The best order of 5 unequal line charges on a ring

5 classical particles move on a circle of radius 1: 1 of kind A (charge q = 1), 1 of kind B (charge q = 2), 1 of kind C (charge q = 3), 1 of kind D (charge q = 6) and 1 of kind E (charge q = 9). A pair at chord distance r adds −qq′ ln r. Find the order in the ground state, and enclose its energy E₀.

Bounds, including the cost of other orders, are rounded outwards (lower ones down, upper ones up), and the closest rival's energy down and its slack up. Percentages come from the printed bounds.

Clusters first. Each pair is best off diametrically opposite, which gives AB 1 × (−1.3863), AC 1 × (−2.0794), AD 1 × (−4.1589), AE 1 × (−6.2383), BC 1 × (−4.1589), BD 1 × (−8.3178), BE 1 × (−12.4766), CD 1 × (−12.4766), CE 1 × (−18.715), DE 1 × (−37.4299). So E₀ ≥ −107.44. The sum of a triple's three such pair energies has the minimum (certified as below) ABC −6.301 (×1), ABD −11.994 (×1), ABE −17.882 (×1), ACD −16.254 (×1), ACE −24.071 (×1), ADE −43.220 (×1), BCD −20.587 (×1), BCE −30.016 (×1), BDE −49.707 (×1), CDE −56.705 (×1). Each pair lies in 3 triples, and dividing the total by 3 gives E₀ ≥ −92.25. The 5 clusters of 4, divided by 3, give −81.68.

In a fixed cyclic order a pair's angle θ stays between 0 and 2π, and with r = 2 sin(θ/2) its energy has a second derivative of at least (1/4)qq′. Under shifts δ with Σqδ = 0, the pairs' Taylor terms ½ × (1/4)qq′(δ − δ′)² add up to (21/8)Σqδ², as Σq = 21. So trial angles with net torques G (per radian) bound their whole order by E ≥ E_trial − Σ (2/21)G²/q. Take ACDBE at 0, 42, 120, 192, 282 degrees. For each later particle, a row gives the distance, the pair energy and the torque on that particle, each calculated from the angles.
A₁ | 0.717, 0.9991, 3.908 | 1.732, −3.2958, 1.732 | 1.989, −1.3753, −0.105 | 1.259, −2.0703, −5.557
C₂ | 1.259, −4.1406, 11.114 | 1.932, −3.9509, 0.804 | 1.732, −14.8313, −7.794
D₃ | 1.176, −1.941, 8.258 | 1.975, −36.761, 4.276
B₄ | 1.414, −6.2383, 9
particle | G | slack
A₁ | 0.022 | 4.6×10⁻⁵
C₂ | −0.216 | 0.0015
D₃ | 0.312 | 0.0015
B₄ | −0.043 | 8.8×10⁻⁵
E₅ | −0.075 | 6.0×10⁻⁵
The rows' pair energies sum to −5.7423 − 22.9228 − 38.702 − 6.2383. The minimum for ACDBE is therefore in [−73.6086, −73.6053].

trial for ACDBE | lower | upper | gap/(Σ_pairs qq′)
equal spacing | −75.5 | −70.7 | 3.1%
equilibrium rounded to 5° | −73.629 | −73.588 | 0.026%
equilibrium rounded to 1° | −73.6086 | −73.6053 | 0.0021%
equilibrium rounded to 0.1° | −73.607029 | −73.607012 | 1.1×10⁻⁵%
Here Σ_pairs qq′ = 155. Measured from the final upper bound, the cluster bounds leave 22%, 12% and 5.2%.

The closest rival, ABDCE, taken at 0, 34, 104, 183, 283, has the torques 0.082, 0.056, −0.241, 0.383, −0.279, so it can't go below its energy less its slack, −73.5658 − 0.0072 = −73.573. Certifying all 12 orders (up to rotation and reflection) at their equilibria, in interval arithmetic, took under 0.01 s.
rank | order | spacings, each to the nearest degree | E, at least
1 | ACDBE | 42, 79, 72, 90, 78 | −73.607022
2 | ABDCE | 34, 70, 80, 99, 77 | −73.5694
3 | ACEBD | 41, 98, 90, 71, 60 | −73.5693
4 | ADCBE | 63, 78, 50, 89, 80 | −73.5678
5 | ABECD | 33, 88, 99, 80, 59 | −73.5524
6 | ADBCE | 63, 69, 50, 98, 80 | −73.5404
7 | ACBDE | 41, 49, 70, 123, 78 | −73.357
8 | ACBED | 40, 49, 88, 123, 59 | −73.345
9 | ABCDE | 33, 48, 78, 123, 77 | −73.329
10 | ABEDC | 32, 88, 123, 78, 39 | −73.288
11 | ABCED | 32, 48, 98, 123, 59 | −73.276
12 | ABDEC | 32, 69, 123, 97, 39 | −73.254
The first equilibrium's energy is at most −73.607021. So −73.607022 ≤ E₀ ≤ −73.607021, and the ground state is ACDBE. Any inequivalent order costs at least 0.037 more, about 0.024% of Σ_pairs qq′.